Six spin-½ bosons on Haldane's sphere at 2l = 8 with Coulomb repulsion, total spin 1

N = 6 spin-½ bosons share the 9 orbitals of one Landau level on a sphere, a finite shell with l = 4. That is one flux quantum above the value 2l = (3/2) N − 2 of Halperin's singlet ν = 2/3 state. With n_m the number of pairs of angular momentum 2l − m (spin triplets for even m, singlets otherwise), and Haldane's pseudopotentials V_m as coefficients,
H = 0.9872 n₀ + 0.5085 n₁ + 0.3937 n₂ + 0.3394 n₃ + 0.308 n₄ + 0.2883 n₅ + 0.2757 n₆ + 0.2682 n₇ + 0.2647 n₈.
These are the rounded values for 1/r (in units of e²/εℓ) in the n = 0 Landau level, with r the chord in magnetic lengths ℓ and radius √4. There is no neutralizing background. Bound the lowest energy E with total spin S = 1.

Bounds are rounded outwards (lower ones down, upper ones up), and the certificate's constant down. Gaps come from the printed numbers, and the shares of the excess are rounded to sum to 100%.

The 9 numbers n_m ≥ 0 sum to 15, of which S(S + 1)/2 + 3N(N − 2)/8 = 10 are triplets. Spread evenly over the pair states they give 7.818, the mean energy of all 10,692 states with S = S_z = 1. The best S = 1 vector in 1,231 occupation states (70 ms) gives E ≤ 5.570. Gaps to the upper bound are given as shares of the 2.248 gained below that mean.

Minimizing ⟨H⟩ over mean n_m, under conditions that every state obeys, bounds E from below. The rank-k density multipole has the square G_k = 6 + 2 Σ R_k(m) n_m ≥ 0, where the 6j symbol in R_k(m) = 9(−1)^m{4 4 8−m; 4 4 k} makes it a polynomial in x = (8 − m)(9 − m)/40 − 1: R₁ = x, R₂ = (120 x² + 3 x − 40)/77. The spin density gives G′_k = 18 + 2 (Σ_triplet − 3 Σ_singlet) R_k n_m ≥ 0.
With G₁ alone, the minimum 5.283 has n₂ = 65/11, n₃ = 5 and n₄ = 45/11, where R₁ ≈ 0.050, −0.250, −0.500 and G₁ = 0.
With G₁ and G₂ alone, the minimum 5.418 has n₁ = 5/39, n₂ = 10, n₃ = 20/13 and n₇ = 10/3, where R₂ ≈ −0.255, −0.514, −0.432, 0.850 and G₁ = G₂ = 0.
With G₁, …, G₃ alone, the minimum 5.428 has n₁ ≈ 0.291, n₂ = 10, n₃ = 10/13, n₅ = 14/11 and n₇ = 8/3, where R₃ ≈ −0.509, −0.155, 0.318, 0.248, −0.700 and G₁ = G₂ = G₃ = 0.
Each row gives the bound, and the multipole that its minimum violates most (relative to its constant term), both from unrounded n_m.
conditions | E ≥ | gap | worst multipole | time
G_k, k ≤ 1 | 5.283 | 13% | G₂ = −5.6 | <1 ms
G_k, k ≤ 2 | 5.418 | 6.8% | G′₂ = −5.1 | <1 ms
G_k, k ≤ 3 | 5.428 | 6.3% | G′₂ = −5.1 | 1 ms
all G_k, G′_k | 5.430 | 6.2% | all ≥ 0 | 4 ms
Onsager's choice, subtracting the potential's own multipole expansion, gives 4.955 (gap 27%).

A rounded certificate for the full linear program subtracts
0.1299 G₁ + 0.0532 G₂ + 0.011 G₃ + 0.0004 G′₂ − 0.003 (triplets − 10)
from H, leaving the constant −1.20180 and pair energies ≥ 0.44201. So E ≥ 15·0.44201 − 1.20180 ≥ 5.428. The best trial state's excess of 0.142 over that sits, by unrounded values, in G₂ (56%), G₃ (25%), n₄ (9%) and G′₂ (6%), with the other 4% in smaller terms. The unrounded certificate, which isn't printed, proves the stronger 5.430.

In all, 5.430 ≤ E ≤ 5.570, with the lower bound from the unrounded certificate.

The mean n_m at each optimum, and the structure factor from all the unrounded n_m (uncertified):
m | x | spread evenly | linear program | best trial
0 | 0.80 | 3.78 | 0 | 0.01
1 | 0.40 | 2.08 | 0.39 | 2.99
2 | 0.05 | 2.89 | 9.58 | 4.79
3 | −0.25 | 1.53 | 1.27 | 1.16
4 | −0.50 | 2.00 | 0 | 2.79
5 | −0.70 | 0.97 | 1.09 | 0.73
6 | −0.85 | 1.11 | 0 | 1.90
7 | −0.95 | 0.42 | 2.25 | 0.12
8 | −1.00 | 0.22 | 0.42 | 0.52
G_k/6 for k = 1, …, 8, linear program: 0, 0, 0, 2.56, 1.99, 1.65, 1.07, 0.45.
Best trial: 0.00, 0.25, 0.53, 1.06, 1.28, 1.34, 1.25, 1.49.

The same conditions, spin by spin:
S | E ≥ | E ≤
0 | 5.433 | 5.567
1 | 5.430 | 5.570
2 | 5.425 | 5.857
3 | 5.428 | 6.053
No spin is excluded for the ground state. A Zeeman term −B S_z forces S = 3 when B > 0.628.